Lowest level of an octomino with free and attractive walls

A · · · ·
B · · C D
E F G H ·

In the union of these 8 unit squares, a particle has the energy ∫|∇ψ|² + ∮αψ², so that ∂ψ/∂n + αψ = 0 on the boundary. Here α = −1.5 along the right of H, the top of CD and the bottom of D; and α = 0 (free, or Neumann) on every other wall. Bound the lowest eigenvalue λ, in the continuum. How does λ respond to a change of one wall?

Bounds are rounded outwards (lower ones down, upper ones up). Gaps come from the printed bounds.

A constant ψ gives λ ≤ (−1.5×4)/8 = −3/4. Along a straight run of squares, the energy per unit probability is at least the lowest level of an interval with the same length and end coefficients.

direction | runs | length | α at the ends | level ≥
along x | A, B | 1 | 0, 0 | 0
along x | CD | 2 | 0, 0 | 0
along x | EFGH | 4 | −1.5, 0 | −2.251
along y | ABE | 3 | 0, 0 | 0
along y | CH | 2 | −1.5, 0 | −2.272
along y | D | 1 | −1.5, −1.5 | −3.922
along y | F, G | 1 | 0, 0 | 0

No square's two runs are cheaper than H's, so slicing gives λ ≥ −4.523.

From above, try a piecewise bilinear ψ with these corner values:

 0  0  ·  ·  ·  ·
 0  0  · 19 20 20
 0  0  0  3 11 20
 0  0  0  2  9  ·

Summed over A to H, ∫|∇ψ|² = (0 + 0 + 1108 + 324 + 0 + 0 + 40 + 352)/6 = 304 and ∫ψ² = (0 + 0 + 6862 + 11484 + 0 + 0 + 76 + 1582)/36 = 1667/3. The integral of ψ² is 3383/3 where α = −1.5. So λ ≤ −8325/3334 ≤ −2.497.

Hersch's method gives each shared edge its own number p, and adds p∫ψ² over that edge to the energy on one side and −p∫ψ² on the other, which changes nothing in total. Each square then separates into intervals with these Robin coefficients at their ends (α at walls), and λ is at least the lowest square's level. The table gives each interval's two coefficients and its ground state, with rounded constants and coordinates measured within the square, and adds up the exact levels, each rounded down.

square | x ends: ground state | y ends: ground state | level ≥
A | (0, 0): 1 | (−1.7, 0): cosh(1.80(1−y)) | −3.227
B | (0, 0): 1 | (−1.8, 1.7): cosh(1.80(1−y) + 1.8) | −3.251
C | (0, −0.7): cosh(0.948x) | (0.8, −1.5): cosh(1.54y + 0.57) | −0.898 − 2.385 = −3.283
D | (0.7, 0): cos(0.751(1−x)) | (−1.5, −1.5): cosh(1.98y − 0.99) | 0.563 − 3.922 = −3.359
E | (0, −2): cosh(2.07x) | (0, 1.8): cos(1.04y) | −4.266 + 1.091 = −3.175
F | (2, −1.8): sinh(1.79x + 1.5) | (0, 0): 1 | −3.221
G | (1.8, −1.8): exp(1.8x) | (0, 0): 1 | −3.240
H | (1.8, −1.5): sinh(1.49x + 1.2) | (0, −0.8): cosh(1.03y) | −2.207 − 1.066 = −3.273

Hence λ ≥ −3.359, set by D. Subdividing tightens this. Each row below uses the optimal p on its grid for the lower bound, and Rayleigh–Ritz with piecewise biquadratic functions for the upper one. Graded parts grow as 1:3:5:… from both ends.

parts per side | numbers p | functions | lower | upper | gap/(−upper) | time
1 | 7 | 51 | −3.335 | −3.218 | 3.6% | 8 ms
2 equal | 46 | 165 | −3.269 | −3.233 | 1.1% | 20 ms
4 graded | 220 | 585 | −3.2480 | −3.2379 | 0.31% | 30 ms
8 graded | 952 | 2193 | −3.2414 | −3.2387 | 0.083% | 0.1 s
16 graded | 3952 | 8481 | −3.23949 | −3.23883 | 0.020% | 0.4 s

With a single wall changed, the same two methods give these enclosures of λ, for seven of the ten walls.

wall | α | lower | upper
right of H | −1.5 → 0 | −3.142 | −3.139
top of CD | −1.5 → 0 | −1.864 | −1.862
bottom of D | −1.5 → 0 | −2.538 | −2.537
bottom of EFGH | 0 → ∞ | −3.193 | −3.191
left of C | 0 → ∞ | −2.993 | −2.991
right of AB | 0 → ∞ | −3.240 | −3.238
top of FG | 0 → ∞ | −3.222 | −3.216